A two-dimensional donor at the focus of a hard half ellipse

Let r₁ and r₂ be the distances from z = −0.5 and z = 0.5 on the axis. An electron is kept to r₁ + r₂ < 2 and z > 0, with ψ = 0 on the boundary and H = −½∇² − 1/r₂, in effective atomic units. Enclose E, the lowest level that is odd in y, in the continuum (y, z) plane.

Bounds are rounded outwards (lower ones down, upper ones up), as are the least and greatest ratios before they are added. Gaps come from the printed numbers.

Removing the wall gives E ≥ −2/9. The disc of radius 0.5 about the nucleus fits inside, so a local-energy bound in it gives E ≤ 25.22. The disc of radius 1 contains the cavity, so a local-energy bound in it gives E ≥ 5.2427.

With ξ, η = (r₁ ± r₂) and ψ = y f(ξ)g(η), 2r₁r₂(H − ε)ψ/ψ = α(ξ) + β(η), where
  αf = (1 − ξ²)f″ − 3ξf′ − (½εξ² + ξ)f,
  βg = (η² − 1)g″ + 3ηg′ + (½εη² − η)g.
For positive f and g that vanish at the wall, min α + min β ≥ 0 proves E ≥ ε, and max α + max β ≤ 0 proves E ≤ ε, since (H − ε)ψ/ψ then has one sign (Barta). Put ξ = 1 + t in f and η = 1 − t in g, with derivatives in t from now on. When a quotient's numerator and denominator are expanded in t^j(1 − t)^(n − j), it is a weighted mean of the ratios of their coefficients.

At ε = 12.2:
  αf = −(2t + t²)f″ − (3 + 3t)f′ − (7.1 + 13.2t + 6.1t²)f, and a finite α needs f″(1) = −2f′(1),
  f = (1 − t)(28 + 9t − 19t² − 2t³ + 5t⁴ − t⁵) = 28 − 19t − 28t² + 17t³ + 7t⁴ − 6t⁵ + t⁶,
  α = (−141.8 − 39.5t + 106.3t² − 35.9t³ + 22.8t⁴ + 1.3t⁵ − 17.3t⁶ + 6.1t⁷)/(28 + 9t − 19t² − 2t³ + 5t⁴ − t⁵),
  with ratios −141.8/28 ≈ −5.064, −1032.1/205 ≈ −5.035, −3108.5/623 ≈ −4.990, −5059.9/1018 ≈ −4.970, −4810.8/967 ≈ −4.975, −2653/535 ≈ −4.959, −788/160 ≈ −4.925, −98/20 ≈ −4.900.
  βg = −(2t − t²)g″ − (3 − 3t)g′ + (5.1 − 11.2t + 6.1t²)g, and a finite β needs g″(1) = 0,
  g = (1 − t)(5 + 5t − t² − t³) = 5 − 6t² + t⁴,
  β = (25.5 + 29.5t − 18.6t² + 12.6t³ + 5.1t⁴ − 6.1t⁵)/(5 + 5t − t² − t³),
  with ratios 25.5/5 ≈ 5.100, 157/30 ≈ 5.233, 354.4/69 ≈ 5.136, 388.8/76 ≈ 5.116, 220/40 ≈ 5.500, 48/8 ≈ 6.000.
Since −5.07 + 5.10 > 0, E ≥ 12.2.

At ε = 12.8:
  αf = −(2t + t²)f″ − (3 + 3t)f′ − (7.4 + 13.8t + 6.4t²)f,
  f = (1 − t)(11 + 4t − 8t² + t⁴) = 11 − 7t − 12t² + 8t³ + t⁴ − t⁵,
  α = (−60.4 − 19.4t + 23.6t² + 18.8t³ + 8.8t⁴ − 13.8t⁵ − 6.4t⁶)/(11 + 4t − 8t² + t⁴),
  with ratios −60.4/11 ≈ −5.4909, −381.8/70 ≈ −5.4543, −979.4/177 ≈ −5.5333, −1288.8/228 ≈ −5.6526, −893.2/158 ≈ −5.6532, −304.8/56 ≈ −5.4429, −48.8/8 ≈ −6.1000.
  βg = −(2t − t²)g″ − (3 − 3t)g′ + (5.4 − 11.8t + 6.4t²)g,
  g = (1 − t)(12 + 12t − t² − 6t³ + 2t⁴) = 12 − 13t² − 5t³ + 8t⁴ − 2t⁵,
  β = (64.8 + 53.2t + 60.8t² − 175.8t³ + 145.2t⁴ − 62t⁵ + 12.8t⁶)/(12 + 12t − t² − 6t³ + 2t⁴),
  with ratios 64.8/12 ≈ 5.4000, 442/84 ≈ 5.2619, 1298.8/239 ≈ 5.4343, 1895.4/350 ≈ 5.4154, 1486.6/278 ≈ 5.3475, 599/114 ≈ 5.2544, 99/19 ≈ 5.2105.
Since −5.442 + 5.435 < 0, E ≤ 12.8.

Polynomials fitted to flatten α and β do better, and are checked exactly. Numerical solutions guide the fits and each ε. The ranges are taken at ε ≈ E, and gaps are relative to the rise 12.8 above the free level. Degree 2 gave no enclosure.
degree | range of α | range of β | lower | upper | relative gap | seconds
3 | 2.8 | 0.50 | 10.2 | 16.7 | 0.51 | 0.2
4 | 0.34 | 0.26 | 12.02 | 13.01 | 0.077 | 0.1
6 | 0.0042 | 6.9e-4 | 12.5260 | 12.5333 | 5.7e-4 | 0.1
8 | 2.5e-5 | 1.1e-4 | 12.52956 | 12.52978 | 1.7e-5 | 0.2
11 | 1.2e-8 | 7.6e-7 | 12.5296686 | 12.5296699 | 1.0e-7 | 0.2
15 | 1.8e-13 | 1.0e-9 | 12.5296692470 | 12.5296692487 | 1.3e-10 | 0.2
α and β approach the separation constants −5.298 and 5.298 (uncertified).

Varying the wall's ξ:
wall's ξ | lower | upper
1.7 | 19.73899 | 19.73900
2 | 12.52966 | 12.52967
2.4 | 7.79312 | 7.79313
2.8 | 5.29073 | 5.29074